5 to 31 fermions held together by a Yukawa potential in two dimensions

N identical fermions move in the two-dimensional continuum at zero total momentum, with H = Σpᵢ²/2m + Σv(rᵢⱼ) over all pairs and v(r) = −exp(−0.05r)/r. Units are ħ = m = 1. They have two spin states. Bound the bottom E of the spectrum when these hold 3 + 2, 5 + 5, 8 + 8 or 16 + 15 particles.

Bounds are rounded outwards (lower ones down, upper ones up), with each boson energy in the summary rounded up. Gaps come from the printed numbers.

Pairs. At zero total momentum H is the sum over pairs of ap² + v with a = 2/N (Hall–Post), so an even pair is above that operator's lowest even level, and an odd pair above its lowest odd one (0 if there is none). Even pairs outnumber odd ones by at most Σ(column − row) over the Young diagram whose columns are the spin populations.
Stars. H is also half the sum, over each choice of a central particle, of the others moving independently around it in ap² + v with a = 1/(N − 1) (Lévy-Leblond). They must fill its levels by Pauli's rule. Let Fₙ be the sum of the lowest n states; labels such as 1p count the levels within a partial wave. A spin state with n particles then contributes [(N − n)Fₙ + nFₙ₋₁]/2.
Upper bounds come from determinants of oscillator orbitals, the lowest being exp(−r²/2s), filled in the order x, y, xx, xy, …. With Q quanta, their internal kinetic energy is (Q + (N − 1))/2s, and their potential energy is a sum of Talmi integrals Iₖ, the means of v in the densities r²ᵏ exp(−r²/2s). As v is concave in r², any tangent α + λr² lies above it, and that solvable problem bounds E from the same side (envelope theory).

N = 3 + 2. At a = 2/5 the even and odd levels are at least −2.451 and −0.231. The diagram gives −2, so at least 6 of the 10 pairs are odd, and E ≥ 4 × (−2.451) + 6 × (−0.231) ≥ −11.19. At a = 1/4 the lowest states are at or above −3.951 (1s) and −0.397 (2s, 1p ×2), so E ≥ F₃ + 3 F₂ + F₁ = 1 × (−4.745) + 3 × (−4.348) + 1 × (−3.951) ≥ −21.74. The determinant has Q = 3 and ⟨H⟩ = 3.5/s + (7/2)I₀ + (11/2)I₁ + I₂. At s = 0.713, I₀, I₁, … ≈ −1.436, −0.6941, −0.5090, so ⟨H⟩ ≈ 4.91 − 9.35 and E ≤ −4.44. The tangent at r = 2.47 has α ≈ −0.55883 and λ ≈ 0.032947, so E ≤ 10α + 7√(10λ) ≤ −1.57.

N = 5 + 5. At a = 1/5 the even and odd levels are at least −4.951 and −0.508. The diagram gives −15, so at least 30 of the 45 pairs are odd, and E ≥ 15 × (−4.951) + 30 × (−0.508) ≥ −89.6. At a = 1/9 the lowest states are at or above −8.951 (1s), −0.951 (2s, 1p ×2) and −0.313 (3s), so E ≥ 5 F₅ + 5 F₄ = 5 × (−12.117) + 5 × (−11.804) ≥ −119.7. The determinant has Q = 12 and ⟨H⟩ = 10.5/s + (681/64)I₀ + (399/16)I₁ − (117/32)I₂ + (159/16)I₃ + (201/64)I₄. At s = 0.426, I₀, I₁, … ≈ −1.87124, −0.911618, −0.671955, −0.552242, −0.477495, so ⟨H⟩ ≈ 24.65 − 47.18 and E ≤ −22.5. The tangent at r = 2.19 has α ≈ −0.63630 and λ ≈ 0.047338, so E ≤ 45α + 21√(20λ) ≤ −8.2.

N = 8 + 8. At a = 1/8 the even and odd levels are at least −7.951 and −0.840. The diagram gives −48, so at least 84 of the 120 pairs are odd, and E ≥ 36 × (−7.951) + 84 × (−0.840) ≥ −356.8. At a = 1/15 the lowest states are at or above −14.951 (1s), −1.618 (2s, 1p ×2) and −0.552 (3s, 2p ×2, 1d ×2), so E ≥ 8 F₈ + 8 F₇ = 8 × (−22.013) + 8 × (−21.461) ≥ −347.8. The determinant has Q = 28 and ⟨H⟩ = 21.5/s + ⟨V⟩. At s = 0.306, ⟨H⟩ ≈ 70.3 − 134.8 and E ≤ −64.5. The tangent at r = 2.06 has α ≈ −0.67944 and λ ≈ 0.056913, so E ≤ 120α + 43√(32λ) ≤ −23.5.

N = 16 + 15. At a = 2/31 the even and odd levels are at least −15.46 and −1.68. The diagram gives −210, so on average at least 337.5 of the 465 pairs are odd, and E ≥ 127.5 × (−15.46) + 337.5 × (−1.68) ≥ −2539. At a = 1/30 the lowest states are at or above −29.96 (1s), −3.29 (2s, 1p ×2), −1.16 (3s, 2p ×2, 1d ×2) and −0.57 (4s, 3p ×2, 2d ×2, 1f ×2), so E ≥ 7.5 F₁₆ + 16 F₁₅ + 7.5 F₁₄ = 7.5 × (−49.62) + 16 × (−49.05) + 7.5 × (−48.48) ≥ −1521. The determinant has Q = 85 and ⟨H⟩ = 57.5/s + ⟨V⟩. At s = 0.192, ⟨H⟩ ≈ 299 − 576 and E ≤ −277. The tangent at r = 1.91 has α ≈ −0.7365 and λ ≈ 0.07145, so E ≤ 465α + 115√(62λ) ≤ −100.

Summary. The first bound puts every pair in the even level. The gap is between the best lower bound and the upper one, relative to the size of the lower bound.
N | no Pauli rule | parity | stars | upper bound | gap
3 + 2 | −24.51 | −11.19 | −21.74 | −4.44 | 60% (parity)
5 + 5 | −222.8 | −89.6 | −119.7 | −22.5 | 75% (parity)
8 + 8 | −954.2 | −356.8 | −347.8 | −64.5 | 81% (stars)
16 + 15 | −7189 | −2539 | −1521 | −277 | 82% (stars)
Subtracting the energy of a Gaussian state of as many bosons proves that antisymmetry costs at least −11.19 + 19.13 = 7.94 for N = 5, −89.6 + 174.4 = 84.8 for N = 10, −347.8 + 748.0 = 400.2 for N = 16 and −1521 + 5637 = 4116 for N = 31.